The Ising ferromagnet in a field on a two-dimensional net with coordination 2, 3, 4 and 5, from its Lee–Yang zeros

The infinite net has sites A, B, C and D in each cell (r₁,r₂). The bonds are A–B, A–C(−1,0), B–B(0,1), B–D, B–D(0,−1), C–D, C–D(0,−1) and their translates, where a bare letter means cell 0. Relative to all spins up, each bond of unlike spins has weight u = e^(−2βJ) = 3/5, and each down spin z = e^(−2βh) = 1/3. Bound p = lim (ln Z)/N per site.

Bounds are rounded outwards (lower ones down, upper ones up), and the table's gaps come from the printed numbers.

By Lee and Yang all zeros lie at z = e^(iθ), so p is the mean of g(x) = ½ ln(4/9 + (1/3)x) over x = 2 − 2cos θ in [0, 4], and g's derivatives alternate in sign. The cluster expansion p = Σ bₖzᵏ gives cₖ = ⟨cos kθ⟩ = −k bₖ, and then ⟨x⟩ = 2 − 2c₁, ⟨x²⟩ = 6 − 8c₁ + 2c₂, and so on.

A cell has one site of coordination 2, one site of coordination 3, one site of coordination 4 and one site of coordination 5, seven bonds, one triangle and one four-ring. Expanding the density of down spins on Weitz's tree of self-avoiding walks gives, per cell of four sites:
4b₁ = u² + u³ + u⁴ + u⁵, so c₁ = −612/3125
4b₂ = u³ − (1/2)u⁴ + 2u⁵ − (1/2)u⁶ − u⁷ + (1/2)u⁸ − 2u⁹ − (3/2)u¹⁰, so c₂ ≈ −0.1173
4b₃ = u⁵ + (4/3)u⁶ − u⁷ + 2u⁸ − (11/3)u⁹ − 7u¹⁰ + 2u¹¹ − (5/3)u¹² − u¹³ + 6u¹⁴ + (10/3)u¹⁵, so c₃ ≈ −0.05616
4b₄ = (3/2)u⁶ + (31/4)u⁸ + 2u⁹ − 28u¹⁰ − 2u¹¹ + (19/4)u¹² − 16u¹³ + (53/2)u¹⁴ + 22u¹⁵ − (19/4)u¹⁶ + 14u¹⁷ − 20u¹⁹ − (35/4)u²⁰, so c₄ ≈ −0.06379
4b₅ = u⁶ + 4u⁸ + 21u⁹ − (109/5)u¹⁰ − 41u¹¹ − 8u¹² − 63u¹³ + 65u¹⁴ + (711/5)u¹⁵ − 42u¹⁶ + 48u¹⁷ + 58u¹⁸ − 143u¹⁹ − (279/5)u²⁰ − 3u²¹ − 70u²² + 14u²³ + 70u²⁴ + (126/5)u²⁵, so c₅ ≈ −0.06744
The next cₖ are about −0.0454, −0.0396, −0.0131, 0.00429, 0.0160, 0.0270.

For k = 0, 1, …, the moments mₖ = ⟨xᵏ⟩ begin 1, 7474/3125, then about 7.33215, 24.5801, 86.1371, 310.018. The means of (4 − x)xᵏ begin 5026/3125, then about 2.23457, 4.74850, 12.1833, 34.5306. These means, and the rules and series below, use the unrounded cₖ.

A Gauss, Radau or Lobatto rule replaces the spectrum by a few weighted nodes with the same moments up to order K, fixing none, one or both ends of x's range as nodes. The others are the roots of a polynomial that is orthogonal under the weight which vanishes at those ends. The rule integrates a Hermite interpolant of g, whose remainder has one sign, so rules with a node at 0 give lower bounds and the others upper bounds.
K = 1: Lobatto gives 0.40208 g(0) + 0.5979 g(4) ≈ −0.16303 + 0.17201, so p ≥ 0.008.
   Gauss gives g(2.392), so p ≤ 0.109.
K = 2: Radau gives 0.2199 g(0) + 0.7801 g(3.066) ≈ −0.089 + 0.149, so p ≥ 0.060.
   Radau gives 0.6161 g(1.389) + 0.383931 g(4) ≈ −0.0299 + 0.1105, so p ≤ 0.081.
K = 3: Lobatto gives 0.1392 g(0) + 0.5608 g(2.125) + 0.3000 g(4) ≈ −0.05644 + 0.03987 + 0.08630, so p ≥ 0.0697.
   Gauss, from the roots of x² − 4.3696x + 3.1186, gives 0.41960 g(0.89843) + 0.58040 g(3.4712) ≈ −0.06206 + 0.13667, so p ≤ 0.0747.
K = 4: Radau, from the roots of x² − 5.1295x + 5.4480, gives 0.0940018 g(0) + 0.420994 g(1.5018) + 0.485004 g(3.6277) ≈ −0.03811 − 0.01190 + 0.12198, so p ≥ 0.0719.
   Radau, from the roots of x² − 3.3981x + 1.7687, gives 0.3096 g(0.6417) + 0.45725 g(2.7564) + 0.23317 g(4) ≈ −0.06471 + 0.07084 + 0.06708, so p ≤ 0.0733.

Gaps are relative to the last row's midpoint, p ≈ 0.0728, and K = 9 is skipped.
K | p ≥ | p ≤ | gap/p
5 | 0.07254 | 0.07288 | 0.47%
6 | 0.072696 | 0.072786 | 0.12%
7 | 0.072738 | 0.072764 | 0.036%
8 | 0.0727501 | 0.0727571 | 0.0096%
10 | 0.07275437 | 0.07275493 | 0.00077%
11 | 0.07275463 | 0.07275480 | 0.00023%
These rules and 11 exact moments took 2 s. The cluster expansion begins with about 0.06528 + 0.006516 + 0.0006933 + 0.0001969 ≈ 0.07269. Over a range of z, K = 8 gives:
z | p ≥ | p ≤
1/10 | 0.020190 | 0.020191
1/4 | 0.052994 | 0.052996
1/3 | 0.072750 | 0.072758
1/2 | 0.11634 | 0.11657
3/4 | 0.1932 | 0.1988
9/10 | 0.239 | 0.263

The magnetization is M = ⟨(8/9)/(4/9 + (1/3)x)⟩. That function's derivatives have the opposite signs, so the K = 11 rules swap sides and give 0.8369218 ≤ M ≤ 0.8369255. Using only |cₖ| ≤ 1 beyond order 11 would leave a gap of 4.5×10⁻⁷ in p, 2.6 times the one in the row K = 11.